The one-dimensional soft-Coulomb model of [Li–He–He]³⁺

Four electrons on a continuous line repel by w(r) = 1/√(r² + 1), in atomic units. Fixed nuclei of charges 3, 2 and 2 at x = −3, 0 and 3 attract each with v(x) = −3/√((x + 3)² + 1) − 2/√(x² + 1) − 2/√((x − 3)² + 1). E is the lowest singlet, and E′ the lowest triplet. Nuclear repulsion is not included.

Bounds, including those on v and orbital energies, are rounded outwards (lower ones down, upper ones up). Gaps come from the printed numbers.

Cutting the line at ±10 with Neumann conditions can only lower E, and v ≥ −0.777 outside. With one, two, three or four electrons out there, their repulsion dropped and the rest bounded as below, the energy is at least −8.536 − 0.777 = −9.313, −6.243 − 2 × 0.777 = −7.797, −3.410 − 3 × 0.777 = −5.741 or −4 × 0.777 = −3.108. So a lower bound for |x| < 10 holds on the whole line, up to −9.313.

At the nuclei, v(−3) = −3 − 2/√10 − 2/√37 = −3.961, v(0) = −3/√10 − 2 − 2/√10 = −3.581 and v(3) = −3/√37 − 2/√10 − 2 = −3.126. Inside the cuts, orbitals 1 to 5 have energies of at least −3.410, −3.098, −2.703, −2.353, −1.928. Dropping w gives E ≥ −2 × 3.410 − 2 × 3.098 = −13.016.

A preliminary trial state gives E ≤ −10.4. Bazley's inequality w ≥ P[P(w + c)⁻¹P]⁻¹P − c holds for any projection P and shift c > 0. If P keeps the orbital products with energy under the cutoff −10.4 + 6c, all others stay at or above −10.4, and a finite matrix gives the bound. Projected singly, the pairs in the orbitals (1,1,2,2), even or odd under exchange, would trade means for harmonic means:
pair | number | ⟨w⟩ | 1/⟨1/(w + 0.1)⟩ − 0.1
(1,1) even | 1 | 0.692 | 0.610
(1,2) odd | 3 | 0.478 − 0.111 ≈ 0.367 | 0.333
(1,2) even | 1 | 0.478 + 0.111 ≈ 0.589 | 0.477
(2,2) even | 1 | 0.593 | 0.474
First order is about −13.016 + 0.692 + 3 × 0.367 + 0.589 + 0.593 ≈ −10.041. The cutoff −9.8 keeps 102 singlets and gives −10.418. The best trial state's main configurations in the first eight orbitals have these uncertified weights.
orbitals | energy | in that matrix's lowest state | in the best trial state
(1,1,2,3) | −2 × 3.410 − 3.098 − 2.703 = −12.621 | 0.4609 | 0.4617
(1,1,2,2) | −2 × 3.410 − 2 × 3.098 = −13.016 | 0.4130 | 0.4114
(1,1,2,4) | −2 × 3.410 − 3.098 − 2.353 = −12.271 | 0.0595 | 0.0595
(1,2,2,3) | −3.410 − 2 × 3.098 − 2.703 = −12.309 | 0.0329 | 0.0313
(1,2,3,4) | −3.410 − 3.098 − 2.703 − 2.353 = −11.564 | 0.0072 | 0.0073
(1,1,2,5) | −2 × 3.410 − 3.098 − 1.928 = −11.846 | 0.0047 | 0.0045
(1,2,2,5) | −3.410 − 2 × 3.098 − 1.928 = −11.534 | 0.0028 | 0.0029
all others | – | 0.0190 | 0.0214

Rayleigh–Ritz with walls at ±10 gives upper bounds, and gaps are relative to w's effect, 2.61.
c | cutoff | Neumann states | lower | upper | gap | time
0.1 | −9.8 | 102 | −10.418 | −10.406 | 0.46% | 60 ms
0.3 | −8.6 | 316 | −10.4112 | −10.4075 | 0.14% | 0.13 s
0.7 | −6.2 | 1564 | −10.40877 | −10.40809 | 0.026% | 1.6 s
So −10.40877 ≤ E ≤ −10.40809. Removing electrons in turn (the least spin is lowest, by Lieb–Mattis) leaves [Li–He–He]⁴⁺ in [−8.53519, −8.53487], costing 1.87290 to 1.87390, then [Li–He–He]⁵⁺ in [−6.24254, −6.24252], costing 2.29233 to 2.29267, then [Li–He–He]⁶⁺ in [−3.40937, −3.40936], costing 2.83315 to 2.83318.

The same method encloses the other state.
state | bound without w (inside the cuts) | main orbitals and weight | lower | upper | minus E
lowest triplet | −12.621 | (1,1,2,3), 80% | −10.2973 | −10.2956 | [0.11079, 0.11317]

Moving the three nuclei gives:
spacings | nuclear repulsion | that plus E | E′ − E
2, 2 | 10w(2) + 6w(4) = 5.9273 | [−6.0783, −6.0764] | [0.3577, 0.3618]
2.5, 2.5 | 10w(2.5) + 6w(5) = 4.8906 | [−6.2175, −6.2159] | [0.2152, 0.2210]
3, 3 | 10w(3) + 6w(6) = 4.148672 | [−6.26010, −6.25941] | [0.11079, 0.11317]
3.5, 3.5 | 10w(3.5) + 6w(7) = 3.5957 | [−6.2910, −6.2871] | [0.0434, 0.0511]
4.5, 4.5 | 10w(4.5) + 6w(9) = 2.8319 | [−6.3670, −6.3627] | [0.0010, 0.0097]
The total falls at each step outwards.